Temple and Lehmann bounds for a sum of two powers in the s wave

In the continuum in three dimensions, H = −∇² + V(r) (ħ = 1, mass ½), with V(r) = r^(3/2) − 15/r. Bound the lowest level E with ℓ = 0, using N-term polynomials in r times r e^(−8r) or in r² times r e^(−15r²) as reduced radial functions. Errors are relative to the kinetic energy.

Bounds are rounded outwards (lower ones down, upper ones up), and Temple's parameter ρ is rounded down. Errors and the gap come from the printed numbers; errors marked "under" are worst cases, rounded up.

Temple's bound, E ≥ ⟨H⟩ − σ²/(ρ − ⟨H⟩) with σ² = ⟨H²⟩ − ⟨H⟩², follows from (H − E)(H − ρ) ≥ 0. It needs a ρ above ⟨H⟩ and no higher than the rest of this sector's spectrum. Interval arithmetic shows V ≥ 0.951 − 15.3/r. That Coulomb potential, a constant plus −b/r with b = 15.3, adds −b²/(2n + 2)² to that constant for n nodes. It therefore has its second level at 0.951 − (15.3/4)² ≈ −13.68, so take ρ = −14. For reference, node counting gives −56.1500423 < E < −56.1500422, with a kinetic energy near 56.4. The tables give the N-term Ritz upper bound, that state's variance and Temple bound, and Lehmann's lower bound. Brackets give errors from the middle of the node count's interval.

For u = r e^(−8r), Hu/u = 1/r − 64 + r^(3/2). ⟨1/r⟩ = 8 and ⟨r^(3/2)⟩ = 105√π/2048 ≈ 0.0908729, so ⟨H⟩ ≈ −55.9091. The square is 1/r² − 128/r + 4096 + 2√r − 128r^(3/2) + r³, so ⟨H²⟩ ≈ 128.00 − 1024.00 + 4096.00 + 0.83 − 11.63 + 0.01 ≈ 3189.21 and σ² ≈ 63.38. Temple subtracts 63.38/41.91 ≈ 1.512.
With u normalized and ru added, the matrices of 1, H and H² are S ≈ [[1, 0.1875], [0.1875, 0.046875]], H ≈ [[−55.9091, −10.9744], [−10.9744, −1.80371]] and G ≈ [[3189.21, 517.539], [517.539, 296.383]]. From the unrounded entries, Ritz's equation is λ² + 26.3713298λ − 1672.04501 ≈ 0. Lehmann's bound, the best Temple bound in the span, is the root below ρ of det(G − ρH − λ(H − ρS)), here λ² − 372.159814λ − 24049.8579 ≈ 0.
N | Ritz | its σ² | its Temple bound | Lehmann
1 | −55.90 (0.44%) | 63.4 | −57.5 (2.4%) | −57.5 (2.4%)
2 | −56.14968 (0.00064%) | 0.202 | −56.1545 (0.0079%) | −56.15055 (0.00090%)
3 | −56.15004186 (6.9×10⁻⁷%) | 0.000258 | −56.1500480 (0.000010%) | −56.15004250 (under 6×10⁻⁷%)
At N = 3, the Ritz state's innermost 1% of probability carries 80% of σ², and its outermost 1% carries 4%.

For u = r e^(−15r²), Hu/u = −15/r + 90 + r^(3/2) − 900r². ⟨1/r⟩ = 2√30/√π ≈ 6.18039, ⟨r^(3/2)⟩ ≈ 0.0997345 and ⟨r²⟩ = 1/20 = 0.05, so ⟨H⟩ ≈ −47.6061. The square is 225/r² − 2700/r + 8100 − 30√r + 27000r + 180r^(3/2) − 162000r² + r³ − 1800r^(7/2) + 810000r⁴, so ⟨H²⟩ ≈ 13500.0 − 16687.0 + 8100.0 − 13.3 + 5562.3 + 18.0 − 8100.0 + 0.01 − 13.5 + 3375.0 ≈ 5741.5 and σ² ≈ 3475. Temple subtracts 3475/33.61 ≈ 103.4.
Adding r²u gives S ≈ [[1, 0.05], [0.05, 0.00416667]], H ≈ [[−47.6061, −2.33271], [−2.33271, −0.0677026]] and G ≈ [[5741.51, 168.163], [168.163, 12.9248]]. From the unrounded entries, Ritz's equation is λ² + 19.6739λ − 1331.10 ≈ 0. Lehmann's is λ² − 3.21809λ − 18044.9 ≈ 0.
N | Ritz | its σ² | its Temple bound | Lehmann
1 | −47.6 (15%) | 3475 | −151.1 (168%) | −151.1 (168%)
2 | −47.6 (15%) | 3563 | −153.7 (173%) | −132.8 (136%)
3 | −52.1 (7.2%) | 3460 | −143.0 (154%) | −106.1 (89%)
4 | −52.4 (6.6%) | 3640 | −147.2 (161%) | −100.6 (79%)
6 | −53.8 (4.2%) | 3677 | −146.2 (160%) | −87.6 (56%)
8 | −54.5 (2.9%) | 3645 | −144.5 (157%) | −79.6 (42%)
At N = 8 (0.2 s), the Ritz state's innermost 1% of probability carries 81% of σ², and its outermost 1% carries 1%.

With ρ = −14, the tables give at best −56.15004250 ≤ E ≤ −56.15004186, a gap of 1.1×10⁻⁶%.